Three different atoms in a one-dimensional trap

Atoms A, B and C of masses 1, 3 and 1 move on a continuous line, each in a harmonic trap with ħ = ω = 1. Pairs repel by gδ(x − x′), with g(AB) = 3, g(AC) = 2 and g(BC) = 0.5. E is the lowest level of even parity of the internal motion, without the centre of mass's ½.

Bounds are rounded outwards (lower ones down, upper ones up). Gaps come from the printed numbers.

In mass-scaled coordinates this is a plane oscillator, where a pair of reduced mass μ makes a δ line of strength γ = g√μ: 3√(3/4) = 2.5981 for AB, 2√(1/2) = 1.4142 for AC and 0.5√(3/4) = 0.43301 for BC. Each ordering fills a wedge of angle φ, with cos²φ = (3/4) × (1/2)/1² = 3/8 (52.24°) for BAC, cos²φ = (3/4) × (3/4)/3² = 1/16 (75.52°) for ABC and cos²φ = (1/2) × (3/4)/1² = 3/8 (52.24°) for ACB. Free levels are 1, 3, 3, 3, 5, 5, 5, 5, …, and hard cores on all three pairs give 1 + 180°/75.52° in ABC, so 1 ≤ E ≤ 3.384.

In the free state with (0, 0) quanta along and across AB, √π V = 2.5981 + 1.4142 + 0.43301 ≈ 4.445, so first order estimates 1 + 4.445/√π = 3.508, beyond even the hard-core value.

Weinstein weakens each line by letting it act on only n Hermite modes. With G their free resolvent, each negative eigenvalue of 1/γ + G(ε) is a level lifted above ε. Take ε = 2.07 and the mode exp(−x²/2), which leaves 1.57 for the motion across. On one line G = Γ(−0.535)/2Γ(−0.035) = 0.06099. Between lines √π G = Σⱼ C(2j, j) 4⁻ʲ cos²ʲφ/(2j + 1 − ε):
AB and AC: −1/1.07 + (3/16)/0.93 + (27/512)/2.93 + (135/8192)/4.93 + 0.00541/6.93 + …, so the whole series gives G = −0.40089
AB and BC: −1/1.07 + (1/32)/0.93 + (3/2048)/2.93 + 7.63×10⁻⁵/4.93 + 4.17×10⁻⁶/6.93 + …, so G = −0.50803
AC and BC: −1/1.07 + (3/16)/0.93 + (27/512)/2.93 + (135/8192)/4.93 + 0.00541/6.93 + …, so G = −0.40089.
On AB, AC and BC, 1/γ + G = [[0.38490 + 0.06099, −0.40089, −0.50803], [−0.40089, 0.70711 + 0.06099, −0.40089], [−0.50803, −0.40089, 2.30940 + 0.06099]], with eigenvalues −0.00088, 1.04 and 2.55. Of one free level under 2.07, none can stay, so E ≥ 2.07. At 2.12, [[0.489, −0.371, −0.483], [−0.371, 0.811, −0.371], [−0.483, −0.371, 2.413]] lifts zero of one, too few.

Rayleigh–Ritz with polynomials in each wedge's polar coordinates gives upper bounds. Gaps are relative to the shift from 1, about 1.22.
n | trial functions | lower | upper | gap | time
1 | 7 | 2.07 | 2.24 | 14% | 0.10 s
2 | 19 | 2.203 | 2.222 | 1.6% | 0.11 s
4 | 61 | 2.2174 | 2.2212 | 0.31% | 0.13 s
8 | 127 | 2.22010 | 2.22109 | 0.081% | 0.22 s
16 | 271 | 2.22078 | 2.22109 | 0.025% | 0.50 s
32 | 433 | 2.220986 | 2.221085 | 0.0081% | 1.2 s
So 2.220986 ≤ E ≤ 2.221085. Eight modes give 1.659 without AB (whose trial ⟨V⟩ is 0.198), 1.851 without AC (whose trial ⟨V⟩ is 0.180) and 1.997 without BC (whose trial ⟨V⟩ is 0.187).

The same methods enclose the other low levels of this symmetry.
level | free | bounds (lower at n = 8) | all cores hard
second | 3 | [3.425872, 3.425916] | 1 + 180°/52.24° ≈ 4.446 in BAC
third | 3 | [3.711666, 3.711727] | 1 + 180°/52.24° ≈ 4.446 in ACB
fourth | 3 | [4.0975, 4.1000] | 3 + 180°/75.52° ≈ 5.383 in ABC
fifth | 5 | [5.125170, 5.125173] | 1 + 360°/75.52° ≈ 5.767 in ABC
sixth | 5 | [5.37872, 5.37884] | 3 + 180°/52.24° ≈ 6.446 in BAC

Scaling all couplings:
g(AB), g(AC), g(BC) | lower at n = 16 | upper
0.3, 0.2, 0.05 | 1.2293021 | 1.2293062
1.5, 1, 0.25 | 1.83264 | 1.83279
6, 4, 1 | 2.59608 | 2.59644
30, 20, 5 | 3.18555 | 3.18567